Raising a lower bound with T1 and T2 operators, a few at a time: 4 electrons in 4 orbitals of the singlet [C]=C=NO

The singlet C₂HNO (SMILES [C]=C=NO, with its heavy atoms numbered from the left). Bond lengths in Å: C2–N 1.26. We keep 4 electrons in 4 localized RHF/cc-pVDZ orbitals, and freeze the other 24. Filled in the mean field: 1 = π(C2–N), 2 = sp(C1). Empty: 3 = p(C1), 4 = π*(C2–N).

Let a_p and b_p remove an up and a down electron from orbital p, and E_pq = a_p†a_q + b_p†b_q. Then H = Σ h_pq E_pq + ½ Σ (pq|rs) (E_pq E_rs − δ_qr E_ps) is defined by these rounded integrals, with h_pq = h_qp and (pq|rs) = (qp|rs) = (rs|pq). Any others are set to zero. That can drop small repulsion integrals, apart from their mean field, which we add to h. With that and the rounding, this H is only a model of the active space. Energies are in millihartree.
h11 = −1510, h22 = −1658, h33 = −1412, h44 = −1076, h12 = 15, h13 = −90, h14 = −90, h23 = 8, h24 = −12, h34 = −77
(11|11) = 471, (11|22) = 259, (11|33) = 323, (11|44) = 485, (22|22) = 639, (22|33) = 539, (22|44) = 225, (33|33) = 579, (33|44) = 286, (44|44) = 549
(12|12) = 6, (13|13) = 48, (14|14) = 142, (23|23) = 85, (24|24) = 3, (34|34) = 17
(11|12) = 2, (11|13) = −55, (11|23) = −6, (11|24) = −9, (11|34) = −12, (22|12) = −6, (22|13) = 81, (22|14) = 45, (22|24) = 22, (22|34) = −23, (33|12) = −6, (33|13) = 78, (33|14) = 58, (33|24) = 14, (33|34) = −25, (44|12) = 6, (44|13) = −72, (44|14) = −54, (44|23) = −5, (44|24) = −14, (44|34) = 3
(12|13) = −3, (12|14) = −7, (12|23) = 18, (12|34) = 3, (13|14) = 12, (13|23) = −3, (13|24) = 8, (14|23) = 5, (14|24) = 6, (14|34) = −44, (23|24) = −5, (24|34) = −2

E₀ is the lowest energy of this finite-basis H for 4 electrons with total spin 0. ⟨H⟩ is linear in the moments γ_pq = ⟨E_pq⟩ and Γ(pq|rs) = ⟨E_pq E_rs⟩ − δ_qr γ_ps, the spin-free one- and two-electron reduced density matrices (RDMs). As H is real, we can take the state to be real, with γ_pq = γ_qp and Γ(pq|rs) = Γ(rs|pq) = Γ(qp|sr). Minimizing ⟨H⟩ over all values of the moments that meet a chosen set of necessary conditions is a semidefinite program, and gives a lower bound (the variational 2-RDM method, or bootstrap).

Our operators are the excitations E_pq, the triplet excitations M_pq = √6 b_p†a_q, the singlet pairs S_pq = b_q a_p + b_p a_q, the triplet pairs T_pq = √6 a_q a_p, the hole pairs S† and T†, and c_p = √2 a_p and c†. The square roots only clear fractions. Averaging a state over all directions of its spin leaves γ and Γ unchanged, so we always do so, for trial states too. Then γ and Γ determine the averages of our operators' products, through ⟨a_p†a_q⟩ = γ_pq/2, ⟨a_p†b_r†b_s a_q⟩ = [2Γ(pq|rs) + Γ(ps|rq)]/6 and ⟨a_p†a_r†a_s a_q⟩ = [Γ(pq|rs) − Γ(ps|rq)]/6, and the same with a and b exchanged.

The N-representability conditions that we impose are:
- Sum rules, two for the number of electrons and one for the total spin: Σ γ_pp = 4, Σ_r Γ(pq|rr) = 3γ_pq and Σ_r Γ(pr|rq) = 0.
- The square O†O has ⟨O†O⟩ ≥ 0 for every real combination O of the operators in a chosen basis, so that their moment matrix ⟨A†B⟩ is positive semidefinite. It has a block for each type of operator, and the constant 1 counts as type E. Complete blocks give the P (S, T), Q (S†, T†) and G (E, M) conditions.

For a cubic operator O, the three-body terms cancel in the anticommutator {O†, O} = O†O + OO†, which we take as its square. So ⟨{O†, O}⟩ ≥ 0 is one more condition on the same moments (Erdahl). Cubic operators in the basis get blocks of their own, with entries ⟨{A†, B}⟩. The blocks Ec and Ma hold the products E_pq c_r (spin 1/2) and M_pq a_r (spin 3/2), and if complete they give the T2 condition. Sc and Ta hold S_pq c_r (spin 1/2) and T_pq a_r (spin 3/2), and give T1. Not all are independent, as S_pq c_r + S_qr c_p + S_rp c_q = 0.

This H is small enough to diagonalize, so we do that first. To make a trial state, we take the main kets of the exact lowest state, and optimize and round their amplitudes. This trial state, which we don't normalize, gives an upper bound. In its kets, pq creates the singlet pair a_p†b_q† + a_q†b_p†, and pp creates a_p†b_p†.
ψ = 1000|11 22⟩ − 185|22 44⟩ − 147|11 33⟩ − 49|22 34⟩ − 43|22 33⟩ − 26|14 22⟩ + 26|33 44⟩ + 25|12 34⟩ − 18|11 34⟩ + 14|12 44⟩ + 10|14 23⟩ − 9|11 24⟩ + 9|13 44⟩ − 7|13 22⟩ + 5|12 33⟩ + 5|14 33⟩
Its energy is U ≈ −4244.573, and its correlation energy, counted from its first ket, is 43. The orbitals hold 1.92, 1.95, 0.05 and 0.07 electrons, each rounded separately. By the gap we mean U minus the lower bound, and by a gain or loss a rise or fall of the lower bound. We also use E₀ to judge our progress and decide when to stop.

We start with every linear and quadratic operator in the basis. The bound is then −4246.449.

At each step we look for single operators or small groups that would rule out the current minimizer, and shortlist them, mainly by cheap estimates that use ψ. We try each candidate by solving again, and keep the one that raises the bound most per operator. Those that we show or work through are picked afterwards: the winner, and a sample that favours large gains and violations. Choices are made before rounding, and ties or very near ties are broken arbitrarily. Gains, losses and computed bounds follow from the rounded gaps, so a very small gain or loss shows as zero. Moments, matrix entries, weights and other diagnostics are each rounded from unrounded values, so they can disagree in the last digits, or show as zero when small. Numbers are computed in floating point unless they are called proved. Proved bounds are rounded outwards, and the windows between them come from the printed numbers, as do percentages. By the minimizer we mean the optimal moments, taken near their analytic centre if they aren't unique.

The dual solution is a certificate: it writes ⟨H⟩ as the bound plus nonnegative terms, such as weighted squares. A term's slack is its value in ψ, so the slacks add up to the gap and show where the bound, or ψ, falls short. In a tight certificate, an operator's square can therefore have a large weight only if the operator nearly annihilates ψ. A certificate's split into squares isn't unique, so squares that we quote in different places can come from different splits. If a square averages to −v at the minimizer, forcing it up to zero should raise the bound by about kv²/2, where k is its stiffness. A new operator often gains more than that, since it allows other squares too. One extra solve gives the stiffness of every square: 1/k = gᵀ(∇²Φ)⁻¹g, where g is the gradient of that average with respect to the independent moments, and Φ = −μ Σ log det is the interior-point solver's barrier, summed over the blocks and scalar inequalities, at the central path's point with μ = gap/200.

Step 1. The gap is 1.876. We try 22 candidates, and show 6.
The off-diagonal moments that lower the minimizer's energy most, relative to ψ, are γ13 = 0.001 (−0.009 in ψ; coefficient −180 in ⟨H⟩, counting every term with this moment), Γ(13|13) = −0.114 (−0.081 in ψ; coefficient 48 in ⟨H⟩), Γ(11|13) = 0.001 (−0.012 in ψ; coefficient −110 in ⟨H⟩) and Γ(14|33) = −0.011 (−0.001 in ψ; coefficient 116 in ⟨H⟩).
add | lowest eigenvector of the enlarged matrix | eigenvalue −v | eigenvector's square in ψ | k | kv²/2 | gain
M11a2, M12a4, M22a3 | 0.8 M11a2 − 0.6 M22a3 + 0.3 M12a4 | −0.0091 | 0.0040 | 6300 | 0.26 | 0.259
M23a4, M32a4, M42a3 | 0.9 M42a3 + 0.4 M32a4 − 0.06 M23a4 | −0.014 | 0.0070 | 2800 | 0.27 | 0.377
M32a3, M41a3, M42a3 | 0.8 M32a3 + 0.5 M42a3 − 0.2 M41a3 | −0.0079 | 0.0055 | 3900 | 0.12 | 0.118
S11c3, S12c4, S14c3 | 0.7 S14c3 + 0.7 S12c4 + 0.2 S11c3 | −0.0087 | 0.0073 | 5300 | 0.20 | 0.179
S11c3, S22c3, S44c3 | 0.9 S22c3 − 0.5 S11c3 − 0.1 S44c3 | −0.018 | 0.019 | 1000 | 0.16 | 0.202
S13c2, S22c4, S33c2 | S13c2 + 0.2 S33c2 − 0.1 S22c4 | −0.0073 | 0.0044 | 4700 | 0.13 | 0.161
We keep M23a4, M32a4 and M42a3. To see why M32a4 and M23a4 go together, note that (M32a4)†|11 33⟩ = −(M23a4)†|11 22⟩. These kets have amplitudes −147 and 1000 in ψ, so they cancel in the adjoint of M32a4 − 0.15 M23a4. Its square averages to 0.19 in ψ, against 0.32 for M32a4 alone. The new certificate has M23a4 in the square of M42a3 + 0.33 M32a4 − 0.05 M23a4, with weight 43.

Step 2. The gap is 1.499. We try 26 candidates, and show 9.
Slack in each block or other part of the certificate, leaving out any that rounds to zero: E 0.55, M 0.36, S 0.16, S† 0.23, T 0.02, T† 0.02, Ma 0.16.
Terms with most slack, taking at most one from each block: the square of E44 + 0.96 E11 − 0.62 E13 − 1.94 + … with weight 111 has 0.36; the square of M33 + 0.6 M23 + 0.52 M14 − 0.5 M13 + … with weight 22 has 0.23; the square of S11† − 0.32 S14† − 0.22 S13† + 0.2 S44† + … with weight 82 has 0.19.
The minimizer has Γ(33|44) = 0.025 (0.010 in ψ). For A = M42a3, B = M32a4, C = M12a4 and D = M23a4,
⟨{A†, A}⟩ = 3γ44 + Γ(22|33) − 2Γ(22|44) − Γ(23|32) − Γ(24|42) − 2Γ(33|44) − Γ(34|43) = 0.0173
⟨{A†, B}⟩ = −3Γ(34|34) = −0.0532, ⟨{B†, B}⟩ = 3γ33 − 2Γ(22|33) + Γ(22|44) − Γ(23|32) − Γ(24|42) − 2Γ(33|44) − Γ(34|43) = 0.296
⟨{A†, C}⟩ = −3Γ(14|34) = −0.0208, ⟨{B†, C}⟩ = 3γ13 − Γ(12|23) − 2Γ(13|22) − 2Γ(13|44) − Γ(14|43) = −0.002, ⟨{C†, C}⟩ = 3γ11 − 2Γ(11|22) − 2Γ(11|44) − Γ(12|21) − Γ(14|41) + Γ(22|44) − Γ(24|42) = 0.30
⟨{A†, D}⟩ = 3Γ(24|24) = −0.005, ⟨{B†, D}⟩ = −3Γ(23|23) = 0.883, ⟨{C†, D}⟩ = −3Γ(12|32) = 0.01, ⟨{D†, D}⟩ = 3γ22 − 2Γ(22|33) − 2Γ(22|44) − Γ(23|32) − Γ(24|42) + Γ(33|44) − Γ(34|43) = 5.65
So O = A + 0.3B + 0.07C − 0.05D has ⟨{O†, O}⟩ = −0.0014, against 0.0021 in ψ.
Adding M12a4 would give the enlarged matrix the lowest eigenvalue −0.0015, whose eigenvector's square has stiffness 39000, which suggests a gain of 0.044. It gains 0.055.
Other candidates:
add | eigenvector | −v | in ψ | k | kv²/2 | gain
M11a2 | 0.9 M42a3 − 0.3 M11a2 + 0.3 M32a4 − 0.05 M23a4 | −0.0012 | 0.0022 | 19000 | 0.014 | 0.027
M12a3, M32a3, M41a3 | 0.9 M32a3 − 0.3 M32a4 − 0.3 M12a3 − 0.2 M42a3 + … | −0.012 | 0.0031 | 4600 | 0.33 | 0.379
M13a4 | M42a3 + 0.3 M32a4 − 0.05 M23a4 + 0.015 M13a4 | −0.0012 | 0.0024 | 59000 | 0.042 | 0.046
M32a3 | 0.8 M42a3 − 0.5 M32a3 + 0.4 M32a4 − 0.07 M23a4 | −0.0031 | 0.0025 | 5800 | 0.028 | 0.052
M32a3, M41a3 | 0.9 M32a3 − 0.3 M32a4 − 0.3 M42a3 − 0.2 M41a3 + … | −0.0092 | 0.0023 | 4100 | 0.17 | 0.175
M41a3 | 0.9 M42a3 + 0.3 M32a4 − 0.05 M23a4 − 0.03 M41a3 | −0.00035 | 0.0029 | 100000 | 0.006 | 0.012
M42a4 | 0.9 M42a3 + 0.4 M32a4 + 0.3 M42a4 − 0.06 M23a4 | −0.00091 | 0.0038 | 9700 | 0.004 | 0.011
S14c2, S44c2 | S14c2 − 0.2 S44c2 | −0.0016 | 0.0034 | 10000 | 0.013 | 0.015
We keep M12a3, M32a3 and M41a3.

Step 3. The gap is 1.120. We try 25 candidates, and show 6.
Slack by part: E 0.48, M 0.11, S 0.14, S† 0.14, T 0.02, T† 0.02, Ma 0.21.
Terms with most slack: the square of E44 + 0.96 E11 − 0.63 E13 − 1.95 + … with weight 92 has 0.32; the square of M32a3 − 0.36 M32a4 − 0.31 M42a3 − 0.31 M12a3 + … with weight 47 has 0.13.
The minimizer has Γ(13|22) = −0.038 (−0.020 in ψ; coefficient 162 in ⟨H⟩). For A = M12a3, B = M32a3, C = M31a2 and D = M41a2,
⟨{A†, A}⟩ = 3γ11 − 2Γ(11|22) − 2Γ(11|33) − Γ(12|21) − Γ(13|31) + Γ(22|33) − Γ(23|32) = 0.0236
⟨{A†, B}⟩ = 3γ13 − Γ(12|23) − 2Γ(13|22) − 3Γ(13|33) = 0.0071, ⟨{B†, B}⟩ = 3γ33 − Γ(22|33) − 2Γ(23|32) − 3Γ(33|33) = 0.023
⟨{A†, C}⟩ = 3Γ(13|13) = −0.291, ⟨{B†, C}⟩ = Γ(12|23) − Γ(13|22) + 3Γ(13|33) = 0.06, ⟨{C†, C}⟩ = 3γ33 + Γ(11|22) − 2Γ(11|33) − Γ(12|21) − Γ(13|31) − 2Γ(22|33) − Γ(23|32) = 5.63
⟨{A†, D}⟩ = 3Γ(13|14) = −0.243, ⟨{B†, D}⟩ = 2Γ(13|34) + Γ(14|33) = 0.00, ⟨{C†, D}⟩ = 3γ34 − 2Γ(11|34) − Γ(13|41) − 2Γ(22|34) − Γ(23|42) = 0.00, ⟨{D†, D}⟩ = 3γ44 + Γ(11|22) − 2Γ(11|44) − Γ(12|21) − Γ(14|41) − 2Γ(22|44) − Γ(24|42) = 5.63
So O = A − 0.4B + 0.06C + 0.04D has ⟨{O†, O}⟩ = −0.0064, against 0.0070 in ψ.
Adding M31a2 and M41a2 would give eigenvalue −0.0092 and stiffness 11000, so we expect 0.47. They gain 0.627, and separately they gain 0.153 and 0.078.
Other candidates:
add | eigenvector | −v | in ψ | k | kv²/2 | gain
M11a2, M31a2, M41a2 | 0.8 M12a3 − 0.4 M11a2 − 0.4 M32a3 − 0.2 M42a3 + … | −0.012 | 0.0020 | 5000 | 0.36 | 0.638
M11a4 | 0.8 M32a3 − 0.5 M11a4 − 0.4 M12a3 − 0.2 M32a4 + … | −0.0036 | 0.0013 | 28000 | 0.18 | 0.184
M21a3 | 0.9 M32a3 − 0.4 M12a3 − 0.2 M32a4 − 0.1 M21a3 + … | −0.0042 | 0.0036 | 13000 | 0.11 | 0.168
M43a4 | 0.7 M43a4 + 0.6 M32a3 − 0.2 M41a3 + 0.2 M42a3 + … | −0.0062 | 0.0022 | 3900 | 0.075 | 0.110
S14c2, S44c2 | S14c2 − 0.1 S44c2 | −0.0011 | 0.0025 | 21000 | 0.013 | 0.012
We keep M31a2 and M41a2. Note that M12a3|22 33⟩ = M31a2|11 22⟩. These kets have amplitudes −43 and 1000 in ψ, so they cancel in M12a3 + 0.043 M31a2. Its square averages to 0.016 in ψ, against 0.026 for M12a3 alone. The new certificate has M31a2 in the square of M12a3 − 0.88 M42a3 − 0.83 M32a3 + 0.05 M31a2 + …, with weight 58, and its cross terms with M31a2 supply 17 of the coefficient 48 of Γ(13|13) in ⟨H⟩.

Step 4. The gap is 0.493. We try 22 candidates, and show 9.
Slack by part: E 0.138, M 0.072, S 0.063, S† 0.077, T 0.003, T† 0.003, Ma 0.137.
Terms with most slack: the square of M32a3 − 0.84 M12a3 − 0.24 M32a4 + 0.13 M42a3 + … with weight 55 has 0.11; the square of E14 + 0.46 E11 + 0.46 E23 − 0.87 + … with weight 87 has 0.08; the square of S11† + 0.65 S14† + 0.27 S23† + 0.22 S13† + … with weight 34 has 0.05.
The minimizer has Γ(11|13) = −0.0105 (−0.0124 in ψ; coefficient −110 in ⟨H⟩). For A = M12a3, B = M11a2, C = M41a2 and D = M31a2,
⟨{A†, A}⟩ = 3γ11 − 2Γ(11|22) − 2Γ(11|33) − Γ(12|21) − Γ(13|31) + Γ(22|33) − Γ(23|32) = 0.0258
⟨{A†, B}⟩ = 3Γ(11|13) + Γ(12|23) − Γ(13|22) = −0.00521, ⟨{B†, B}⟩ = 3γ11 − 3Γ(11|11) − Γ(11|22) − 2Γ(12|21) = 0.0061
⟨{A†, C}⟩ = 3Γ(13|14) = −0.269, ⟨{B†, C}⟩ = 3γ14 − 3Γ(11|14) − Γ(12|24) − 2Γ(14|22) = 0.139, ⟨{C†, C}⟩ = 3γ44 + Γ(11|22) − 2Γ(11|44) − Γ(12|21) − Γ(14|41) − 2Γ(22|44) − Γ(24|42) = 5.61
⟨{A†, D}⟩ = 3Γ(13|13) = −0.250, ⟨{B†, D}⟩ = 3γ13 − 3Γ(11|13) − Γ(12|23) − 2Γ(13|22) = 0.036, ⟨{C†, D}⟩ = 3γ34 − 2Γ(11|34) − Γ(13|41) − 2Γ(22|34) − Γ(23|42) = 0.00, ⟨{D†, D}⟩ = 3γ33 + Γ(11|22) − 2Γ(11|33) − Γ(12|21) − Γ(13|31) − 2Γ(22|33) − Γ(23|32) = 5.62
So O = A − 0.9B + 0.07C + 0.05D has ⟨{O†, O}⟩ = −0.0018, against 0.0021 in ψ.
Adding M11a2 would give eigenvalue −0.0012 and stiffness 7800, so we expect 0.006. It gains 0.011.
Other candidates:
add | eigenvector | −v | in ψ | k | kv²/2 | gain
M12a4 | 0.9 M12a3 + 0.4 M42a3 + 0.2 M12a4 − 0.2 M32a3 + … | −0.0037 | 0.00076 | 21000 | 0.14 | 0.175
M12a4, M22a3 | 0.6 M22a3 − 0.6 M42a3 − 0.4 M12a3 − 0.2 M12a4 + … | −0.0068 | 0.00065 | 4300 | 0.10 | 0.252
M12a4, M22a3, M43a4 | 0.6 M42a3 − 0.5 M22a3 − 0.4 M43a4 + 0.3 M12a3 + … | −0.0080 | 0.00027 | 2900 | 0.093 | 0.309
M21a2 | 0.8 M21a2 − 0.5 M12a3 + 0.3 M32a3 + 0.05 M42a3 + … | −0.0015 | 0.00066 | 9800 | 0.011 | 0.013
M31a3 | 0.9 M42a3 − 0.2 M31a3 + 0.2 M32a4 − 0.2 M12a3 + … | −0.00058 | 0.00020 | 59000 | 0.010 | 0.021
M33a4 | 0.7 M33a4 + 0.7 M32a3 − 0.2 M32a4 − 0.1 M41a3 + … | −0.0037 | 0.00033 | 5200 | 0.036 | 0.030
M41a4 | 0.9 M42a3 + 0.3 M41a4 + 0.2 M32a4 − 0.2 M32a3 + … | −0.00070 | 0.00074 | 25000 | 0.006 | 0.015
M42a4 | 0.6 M12a3 − 0.5 M42a4 − 0.5 M32a3 + 0.2 M42a3 + … | −0.00079 | 0.0012 | 32000 | 0.010 | 0.011
We keep M12a4, which takes two electrons from sp(C1) and π*(C2–N) and puts one into π(C2–N).

Step 5. The gap is 0.318. We try 23 candidates, and show 11.
Terms with most slack: the square of E23 + 0.86 E14 − 0.75 E24 − 1.04 + … with weight 46 has 0.07; the square of M42a3 + 0.28 M32a4 + 0.28 M12a3 − 0.11 M32a3 + … with weight 66 has 0.05.
(a) The minimizer has Γ(33|44) = 0.0126 (0.0098 in ψ) and Γ(24|44) = 0.0013 (0.0001 in ψ; coefficient −28 in ⟨H⟩). For A = M43a4, B = M42a3, C = M32a3 and D = M12a4,
⟨{A†, A}⟩ = 3γ44 − Γ(33|44) − 2Γ(34|43) − 3Γ(44|44) = 0.0050
⟨{A†, B}⟩ = Γ(23|34) − Γ(24|33) + 3Γ(24|44) = 0.0036, ⟨{B†, B}⟩ = 3γ44 + Γ(22|33) − 2Γ(22|44) − Γ(23|32) − Γ(24|42) − 2Γ(33|44) − Γ(34|43) = 0.0125
⟨{A†, C}⟩ = Γ(23|44) + 2Γ(24|43) = 0.0075, ⟨{B†, C}⟩ = 3γ34 − 2Γ(22|34) − Γ(23|42) − 3Γ(33|34) = −0.0106, ⟨{C†, C}⟩ = 3γ33 − Γ(22|33) − 2Γ(23|32) − 3Γ(33|33) = 0.026
⟨{A†, D}⟩ = −Γ(12|34) − 2Γ(14|32) = 0.022, ⟨{B†, D}⟩ = −3Γ(14|34) = −0.015, ⟨{C†, D}⟩ = −2Γ(13|34) − Γ(14|33) = −0.002, ⟨{D†, D}⟩ = 3γ11 − 2Γ(11|22) − 2Γ(11|44) − Γ(12|21) − Γ(14|41) + Γ(22|44) − Γ(24|42) = 0.33
So O = A − 0.7B − 0.5C − 0.1D has ⟨{O†, O}⟩ = −0.0057, against 0.00066 in ψ.
Adding M43a4 would give eigenvalue −0.0043 and stiffness 5800, so we expect 0.054. It gains 0.083.
(b) The minimizer has γ24 = −0.027 (−0.016 in ψ; coefficient −24 in ⟨H⟩). For A = S14c3, B = S24c1 and C = S44c1,
⟨{A†, A}⟩ = 4 − 2γ11 − 2γ33 − 2γ44 + Γ(11|33) + 2Γ(11|44) + 2Γ(14|41) + Γ(33|44) = 0.0107
⟨{A†, B}⟩ = γ23 + Γ(12|31) − Γ(23|44) − Γ(24|43) = −0.0066, ⟨{B†, B}⟩ = 4 − 2γ11 − 2γ22 − 2γ44 + Γ(11|22) + Γ(11|44) + 2Γ(22|44) + 2Γ(24|42) = 0.0080
⟨{A†, C}⟩ = 2γ34 + 2Γ(13|41) − 2Γ(34|44) = 0.0086, ⟨{B†, C}⟩ = −4γ24 + 2Γ(11|24) + 4Γ(24|44) = 0.0043, ⟨{C†, C}⟩ = 8 − 4γ11 − 8γ44 + 4Γ(11|44) + 4Γ(44|44) = 0.017
So O = A + B − 0.7C has ⟨{O†, O}⟩ = −0.0042, against 0.0041 in ψ.
Adding S14c3, S24c1 and S44c1 would give eigenvalue −0.0017 and stiffness 6000, so we expect 0.009. They gain 0.008, though none of them helps alone.
Gains from other candidates: M11a2 → 0.024; M11a3 → 0.041; M21a2 → 0.024; M21a3 → 0.020; M21a4 → 0.023; M22a3 → 0.077; M22a4 → 0.014; M31a4 → 0.073; M42a4 → 0.024.
We keep M43a4, which takes two electrons from p(C1) and π*(C2–N) and puts one into π*(C2–N).

Step 6. The gap is 0.235. We try 22 candidates, and show 7.
add | eigenvector | −v | in ψ | k | kv²/2 | gain
M11a3 | 0.7 M42a3 + 0.6 M11a3 + 0.3 M32a3 − 0.3 M43a4 + … | −0.0019 | 0.00059 | 21000 | 0.038 | 0.051
M11a4 | 0.8 M12a3 − 0.5 M11a4 + 0.3 M32a3 + 0.2 M12a4 + … | −0.0018 | 0.00045 | 6900 | 0.011 | 0.027
M13a4 | 0.7 M42a3 + 0.5 M43a4 + 0.4 M12a3 + 0.03 M13a4 + … | −0.0015 | 0.00015 | 64000 | 0.072 | 0.060
M22a3 | 0.7 M22a3 − 0.6 M42a3 − 0.3 M32a3 + 0.2 M43a4 + … | −0.0026 | 0.00024 | 14000 | 0.047 | 0.051
M31a4 | 0.5 M31a4 + 0.5 M43a4 − 0.5 M32a3 + 0.3 M42a3 + … | −0.0020 | 0.00019 | 12000 | 0.024 | 0.045
M33a4 | 0.7 M33a4 + 0.5 M12a3 + 0.5 M32a3 + 0.1 M42a3 + … | −0.0021 | 0.00017 | 4900 | 0.011 | 0.016
M41a4 | 0.7 M43a4 + 0.6 M12a3 + 0.2 M41a4 + 0.1 M42a3 + … | −0.00063 | 0.00022 | 90000 | 0.018 | 0.016
We keep M13a4, which takes two electrons from p(C1) and π*(C2–N) and puts one into π(C2–N).

Step 7. The gap is 0.175. We try 21 candidates, and show 8.
Terms with most slack: the square of E14 − 0.91 E23 + 0.33 E11 − 0.61 + … with weight 71 has 0.043; the square of S12† − 0.78 S14† + 0.54 S23† − 0.3 S13† + … with weight 17 has 0.030.
add | eigenvector | −v | in ψ | k | kv²/2 | gain
M11a2, M21a4, M22a4 | 0.6 M11a2 − 0.5 M22a4 + 0.4 M21a4 + 0.3 M32a3 + … | −0.0037 | 0.00003 | 4800 | 0.033 | 0.069
M11a3 | 0.7 M42a3 + 0.6 M11a3 + 0.3 M32a3 + 0.1 M12a4 + … | −0.0023 | 0.00011 | 19000 | 0.050 | 0.049
M11a4 | 0.7 M12a3 − 0.5 M11a4 + 0.4 M32a3 + 0.1 M12a4 + … | −0.0012 | 0.00016 | 7900 | 0.006 | 0.016
M21a2 | 0.7 M21a2 + 0.6 M42a3 − 0.3 M12a3 + 0.2 M32a3 + … | −0.0016 | 0.00009 | 9700 | 0.012 | 0.014
M21a3 | 0.9 M32a3 − 0.2 M32a4 − 0.2 M43a4 − 0.05 M21a3 + … | −0.00051 | 0.000032 | 94000 | 0.012 | 0.014
M22a3 | 0.7 M42a3 − 0.6 M22a3 + 0.3 M32a3 + 0.2 M12a4 + … | −0.0025 | 0.00009 | 15000 | 0.047 | 0.049
M33a4 | 0.7 M33a4 + 0.6 M32a3 + 0.4 M12a3 + 0.1 M42a3 + … | −0.0025 | 0.00006 | 3300 | 0.010 | 0.014
M42a4 | 0.7 M42a4 + 0.4 M42a3 − 0.4 M12a3 + 0.3 M32a4 + … | −0.00044 | 0.000083 | 12000 | 0.001 | 0.002
We keep M11a3, which takes two electrons from π(C2–N) and p(C1) and puts one into π(C2–N).

Step 8. The gap is 0.126. We try 17 candidates, and show 8.
Terms with most slack: the square of E14 − 0.64 E23 + 0.21 E11 − 0.38 + … with weight 103 has 0.030; the square of M23 + 0.98 M14 + 0.5 M44 − 0.31 M24 + … with weight 19 has 0.022; the square of M32a3 + 0.69 M42a3 + 0.62 M43a4 − 0.18 M12a3 + … with weight 25 has 0.010.
add | eigenvector | −v | in ψ | k | kv²/2 | gain
M11a2 | 0.6 M32a3 − 0.5 M11a2 − 0.4 M42a3 + 0.3 M12a3 + … | −0.00036 | 0.000047 | 45000 | 0.003 | 0.005
M11a4 | 0.7 M12a3 − 0.5 M11a4 − 0.3 M11a3 + 0.2 M32a3 + … | −0.0020 | 0.00016 | 5700 | 0.011 | 0.019
M21a4 | 0.8 M32a3 − 0.4 M43a4 + 0.2 M21a4 − 0.2 M32a4 + … | −0.00058 | 0.000051 | 68000 | 0.011 | 0.018
M22a4 | 0.7 M22a4 + 0.5 M12a3 + 0.5 M32a3 − 0.2 M11a3 + … | −0.0025 | 0.00004 | 4200 | 0.013 | 0.016
M31a3 | 0.7 M31a3 + 0.6 M42a3 + 0.2 M32a4 + 0.2 M43a4 + … | −0.0019 | 0.00007 | 7800 | 0.014 | 0.016
M31a4 | 0.7 M31a4 − 0.6 M32a3 + 0.2 M32a4 + 0.09 M41a3 + … | −0.0025 | 0.00025 | 4500 | 0.014 | 0.022
M33a4 | 0.6 M33a4 − 0.6 M32a3 + 0.5 M12a3 − 0.2 M11a3 + … | −0.00095 | 0.00023 | 17000 | 0.008 | 0.013
M41a4 | 0.7 M41a4 − 0.6 M42a3 − 0.2 M32a4 − 0.1 M11a3 + … | −0.0027 | 0.00006 | 4400 | 0.016 | 0.020
We keep M31a4, which takes two electrons from π(C2–N) and π*(C2–N) and puts one into p(C1). Since M31a4 takes an electron from the nearly empty π*(C2–N), and its adjoint takes an electron from the nearly empty p(C1), both nearly annihilate ψ, and its square averages to only 0.012 there. The new certificate has M31a4 in the square of M12a3 + 0.38 M31a4 − 0.27 M42a3 − 0.25 M32a3 + …, with weight 63, and its cross terms with M31a4 supply 12 of the coefficient 16 of Γ(13|42) in ⟨H⟩.

With 13 operators added, the bound is −4244.677 and the gap is 0.104. We stop here, because little is left to gain in this way.

To judge what completing one block would gain, we can add up kv²/2 over the negative eigenvectors that it would have at the last minimizer:
block | lowest eigenvalue | Σ kv²/2 | gain
Ec | −0.0020 | 0.12 | 0.091
Ma | −0.0025 | 0.027 | 0.061
Sc | −0.0026 | 0.029 | 0.061
Ta | 0 | 0 | 0.000
Completing every cubic block would leave a gap of 0.013.

To see which of the first 7 choices still matter, we take each out of the final basis in turn:
operators | gain when added | loss if removed now
M23a4, M32a4, M42a3 | 0.377 | 1.038
M12a3, M32a3, M41a3 | 0.379 | 1.097
M31a2, M41a2 | 0.627 | 0.656
M12a4 | 0.175 | 0.156
M43a4 | 0.083 | 0.099
M13a4 | 0.060 | 0.019
M11a3 | 0.049 | 0.062

Call an orbital full if it holds over 1.5 electrons in ψ, empty if under 0.5, and otherwise half-full. This is what the bound loses when a whole class of operators is taken out of the basis, leaving aside the constant and any linear operators:
block | takes electrons from | puts them into | operators | loss
Ma | empty, full | full | 3 | 1.001
Ma | empty, empty | full | 2 | 0.336
Ma | full, full | empty | 2 | 0.656
Ma | empty, full | empty | 5 | 1.425
Ma | empty, empty | empty | 1 | 0.099

A cheaper search takes the candidate with the highest score per operator at each step, without trying the others. Let −v be the lowest eigenvalue that the candidate's block would have at the minimizer, and s the average in ψ of that eigenvector's square. To offset the factors √6, we divide the violations in blocks Ma and Ta by 1.5 before comparing them. From the same start, each score picks up to 13 operators, and stops sooner if it finds no candidate that fits. These are its picks, and the gap after each:
By the violation v: S11c3, S14c3, S22c3 and S44c3 → 1.553; S12c3 → 1.486; S22c4 → 1.219; S11c4 and S13c4 → 0.737; S24c1 → 0.645; S44c1 → 0.539; S33c4 → 0.323; S44c2 → 0.208; S12c4 → 0.179.
By the relative violation v/(v + s): S13c2 and S22c4 → 1.791; S24c1 → 1.747; S33c2 → 1.609; S11c2 → 1.368; S34c1 → 1.299; S12c3 → 1.189; S44c1 → 0.999; S14c2 → 0.941; S33c1 → 0.817; S24c3 → 0.750; S22c1 → 0.611; S23c4 → 0.500.
By their product v²/(v + s): S11c3, S14c3, S22c3 and S44c3 → 1.553; S12c3 → 1.486; S22c4 → 1.219; S11c4 and S13c4 → 0.737; S24c1 → 0.645; S44c1 → 0.539; S33c4 → 0.323; S44c2 → 0.208; S12c4 → 0.179.
By the estimate kv²/2, capped at gap × v/(v + s): M11a4, M21a3, M31a4 and M41a3 → 1.453; M11a2, M12a4 and M21a4 → 1.038; M41a2 → 0.795; M12a3 → 0.539; M31a2 → 0.414; M13a4, M42a3 and M43a4 → 0.163.
The search above left 0.104 after 13 operators.

The sum-of-squares certificate for the conditions that we chose, rounded to rational numbers and verified in exact arithmetic, proves E₀ ≥ −4244.678. These are some of its main squares:
weight | operator | slack
168 | E14 − 0.21 E13 + 0.18 E41 − 0.29 + … | 0.018
67 | S44 − 0.47 S34 + 0.42 S33 + 0.18 S11 + … | 0.007
29 | M14 + 0.36 M44 + 0.33 M23 + 0.27 M33 + … | 0.020
94 | M42a3 − 0.29 M12a3 + 0.24 M32a3 + 0.16 M32a4 + … | 0.004
82 | M12a3 − 0.5 M32a3 + 0.27 M31a4 + 0.16 M32a4 + … | 0.002
32 | M32a3 − 0.25 M32a4 + 0.25 M11a3 + 0.2 M31a4 + … | 0.009
Since M12a3 takes an electron from the nearly empty p(C1), and its adjoint puts an electron into the nearly full sp(C1), both nearly annihilate ψ, and its square averages to only 0.026 there.

With the trial state, we have proved −4244.678 ≤ E₀ ≤ −4244.572, a window of 0.106, or 0.25% of ψ's correlation energy. Our earlier diagonalization gave E₀ ≈ −4244.586, so the lower bound is off by 0.092 and the upper by 0.014.